Temple and Schur bounds for Cu₄ as a three-armed star

All 4 sites are Cu²⁺ (s = 1/2). H = Σ J Sᵢ·Sⱼ over 3 bonds (model values, cm⁻¹):
J = 45 on 1–4
J = 40 on 1–3
J = 30 on 1–2
Bound E(S), the lowest energy of total spin S, and find the ground state's spin.

Bounds are rounded outwards (lower ones down, upper ones up), and the squared elements w and the terms of Schur's sum are rounded up. Errors and differences come from the printed numbers.

With S(…) summing spins, H is H₀ = 40 S₁·S(2,3,4) plus V = −10 S₁·S₂ + 5 S₁·S₄. If S(2,4) and S(2,3,4) have spins a and b, H₀ has Kambe's levels ε = −20 b(b+1) + 20 S(S+1) − 15. Piece by piece,
  −10 S₁·S₂ ≥ −10×(1/2)×(1/2) = −2.5
  5 S₁·S₄ ≥ −5×(1/2)×(1/2 + 1) = −3.75
So V ≥ −2.5 − 3.75 = −6.25.

By Weyl, a sector's nth level is at least its nth ε − 6.25; ρ is this bound for n = 2. Its first Kambe state has ⟨H⟩ = η ≥ E, where each bond of V adds J × projection factors × the dot product of the groups it joins. V's squared elements w to other states follow from 6j symbols, and only nonzero ones are listed. Temple gives E ≥ η − Σw/(ρ − η) if η < ρ. The Schur complement gives E ≥ L if L < ρ and Σ w/(ε − 6.25 − L) ≤ η − L.

S = 1, 3 multiplets: (a, b) = (1, 3/2) at ε = −50, (0, 1/2) at 10, (1, 1/2) at 10.
  η = −50 − 10×(1/3)×(−5/4) + 5×(1/3)×(−5/4) = −575/12, between −47.9167 and −47.9166, and ρ = 3.75.
  To (0, 1/2) at 10: w = (−10 − 5)²×1/6 = 37.5
  To (1, 1/2) at 10: w = (−10 + 5)²×1/18 < 1.389
  Temple: E ≥ −47.9167 − 38.889/51.6666 ≥ −48.670.
  Schur: L = −48.659 works, as 37.5/52.409 + 1.389/52.409 ≤ 0.7156 + 0.0266 = 0.7422 ≤ 0.7423.

S = 0, 2 multiplets: (a, b) = (0, 1/2) at ε = −30, (1, 1/2) at −30.
  η = −30 + 0 + 0 = −30. The lowest ε is degenerate, so Weyl's E ≥ −36.25 stands.

Diagonalization certifies −48.5727 ≤ E(1) ≤ −48.5726. Errors from that upper end, relative to η − E ≈ −47.9166 + 48.5726 = 0.656, with Schur and Ritz keeping the lowest Kambe states exactly:
  Weyl: ≥ −56.25 (1170%)
  Temple: ≥ −48.670 (15%)
  1 state: ≥ −48.659 (13%), ≤ −47.9166 (100%)
With the true second level, about 7.52, in place of ρ, Temple's formula would give −47.9166 − 38.889/55.4366 ≈ −48.618, an error of 6.9%.

For other spins Weyl gives E(2) ≥ 23.75 from (1, 3/2). So S = 1 is lowest, by between −36.25 + 48.5726 = 12.3226 and −30 + 48.5727 = 18.5727 cm⁻¹.